How much do the electrons of W¹⁴⁺ repel?

The tungsten ion W¹⁴⁺ has 60 electrons and a fixed nucleus, with H = Σᵢ(−½∇ᵢ² − 74/rᵢ) + W (continuum, nonrelativistic, atomic units), where W sums 1/rᵢⱼ over 1770 pairs. Bound ⟨W⟩ and ⟨Σ1/rᵢ⟩ in an exact ground state, of energy E.

Bounds are rounded outwards (lower ones down, upper ones up). The gap and percentages come from the printed numbers.

The Hartree–Fock determinant [Kr] 4d¹⁰ 4f¹⁴ ¹S gives E ≤ −15223. So for any number t, a lower bound L on H + tW gives, in the ground state, t⟨W⟩ ≥ L − E ≥ L + 15223. Smearing the 60 electrons to Gaussians of width s lowers their repulsion, and their difference from a screening charge (charges q shaped like exp(−r²/a²)) has a positive Coulomb energy. Dropping that square gives Onsager's inequality W ≥ Σᵢu(rᵢ) − D, with u(r) = maxₛ[Σq erf(r/√(a² + s²))/r − 1/(√(2π)s)] and D = ΣΣqq′/√(π(a² + a′²)). That leaves independent electrons, whose lowest levels we add up. At t = 0, (q, a) = (1.8, 0.02), (6.1, 0.059), (16.2, 0.15), (35.5, 0.43) gives D ≤ 5446.96 (the unrounded sum of self-energies near 64.6, 252, 698, 1169 and cross terms near 199, 217, 168, 692, 563, 1425). At a few radii, with one term for each Gaussian and the smeared electron's self-energy last, adding the terms as rounded:

r | best s | u(r) | screened charge 74 − ru
0.01 | 0.014 | 79 + 112 + 121 + 93 − 28 = 377 | 70.2
0.02 | 0.016 | 66 + 109 + 120 + 93 − 25 = 363 | 66.7
0.05 | 0.025 | 35.0 + 89.1 + 116.0 + 92.6 − 16.0 = 316.7 | 58.2
0.1 | 0.039 | 18.0 + 58.2 + 103.4 + 91.1 − 10.2 = 260.5 | 48.0
0.2 | 0.066 | 9.0 + 30.5 + 74.2 + 86.0 − 6.0 = 193.7 | 35.3
0.5 | 0.14 | 3.60 + 12.20 + 32.38 + 62.63 − 2.85 = 107.96 | 20.0
1 | 0.35 | 1.80 + 6.10 + 16.20 + 35.12 − 1.14 = 58.08 | 15.9

Lower bounds on the filled levels of −½∇² − 74/r + u are 1s² −2376.47, 2s² −403.25, 2p⁶ −388.52, 3s² −101.28, 3p⁶ −94.15, 3d¹⁰ −80.49, 4s² −29.14, 4p⁶ −26.07, 4d¹⁰ −20.35, 4f¹⁴ −12.71, so E ≥ −10059.06 − 5446.96 ≥ −15507. That gap, 284 or 1.9% of the upper bound's size, gets divided by t, so t can't be small, while a large t distorts the atom.

The ground state's kinetic energy is |E| (virial theorem), so rescaling it gives the sharper 2|E| − t⟨W⟩ ≤ 2√(|E||L|). As |E| − √(|E||L|) grows with |E| here, 15223 may stand for |E|. The table shows both versions.

t | L | ⟨W⟩, plain | ⟨W⟩, rescaled
−1 | −21904 | ≤ 6681 | ≤ 6075
−0.95 | −21526 | ≤ 6635 | ≤ 6062
−0.7 | −19721 | ≤ 6426 | ≤ 6011
−0.5 | −18387 | ≤ 6328 | ≤ 6030
−0.3 | −17154 | ≤ 6437 | ≤ 6245
−0.2 | −16577 | ≤ 6770 | ≤ 6626
−0.1 | −16027 | ≤ 8040 | ≤ 7937
0.1 | −15020 | ≥ 2030 | ≥ 2036
0.2 | −14574 | ≥ 3245 | ≥ 3280
0.3 | −14166 | ≥ 3523 | ≥ 3586
0.5 | −13472 | ≥ 3502 | ≥ 3608
0.7 | −12898 | ≥ 3321 | ≥ 3458
1 | −12170 | ≥ 3053 | ≥ 3223

At t = −0.7, with u and D multiplied by 0.3, (q, a) = (1.8, 0.02), (6.5, 0.057), (16.5, 0.14), (35.1, 0.28) gives 0.3D ≤ 2217.03 (the unrounded sum of self-energies near 19.4, 88.7, 233, 527 and cross terms near 65.6, 71.1, 76.2, 240, 270, 626) and, per electron, the lower bounds 1s² −2608.80, 2s² −582.27, 2p⁶ −577.02, 3s² −229.84, 3p⁶ −226.83, 3d¹⁰ −221.18, 4s² −119.14, 4p⁶ −117.47, 4d¹⁰ −114.33, 4f¹⁴ −110.01, so H + tW ≥ −17503.26 − 2217.03 ≥ −19721. Hence ⟨W⟩ ≤ 2(15223 − √(15223 × 19721))/(−0.7) ≤ 6011.

At t = 0.5, with u and D multiplied by 1.5, (q, a) = (5.3, 0.036), (19.1, 0.15), (23.2, 0.57), (11.2, 6.8) gives 1.5D ≤ 5378.48 (the unrounded sum of self-energies near 467, 1455, 565, 11.0 and cross terms near 1111, 364, 14.8, 1272, 53.2, 64.5) and, per electron, the lower bounds 1s² −2284.43, 2s² −340.02, 2p⁶ −319.77, 3s² −64.95, 3p⁶ −56.23, 3d¹⁰ −39.79, 4s² −8.75, 4p⁶ −5.78, 4d¹⁰ −0.78, 14 at the edge of the continuum −0.01, so H + tW ≥ −8092.82 − 5378.48 ≥ −13472. Hence ⟨W⟩ ≥ 2(15223 − √(15223 × 13472))/0.5 ≥ 3608.

So 3608 ≤ ⟨W⟩ ≤ 6011, around the determinant's 5220. The width is 46% of that value and 8.5 times the energy gap, and rescaling removed 14% of the plain interval. The virial theorem also gives 74⟨Σ1/rᵢ⟩ = ⟨W⟩ + 2|E|, so ⟨Σ1/rᵢ⟩ is between (3608 + 30446)/74 ≥ 460 and (6011 + 31014)/74 ≤ 501. The determinant has 2 × 73.5 + 2 × 17.3 + 6 × 17.3 + 2 × 6.6 + 6 × 6.6 + 10 × 6.5 + 2 × 2.9 + 6 × 2.8 + 10 × 2.6 + 14 × 2.2 ≈ 483, subshell by subshell. The ratio of repulsion to nuclear attraction, ⟨W⟩/(⟨W⟩ + 2|E|), lies between 0.104 and 0.165.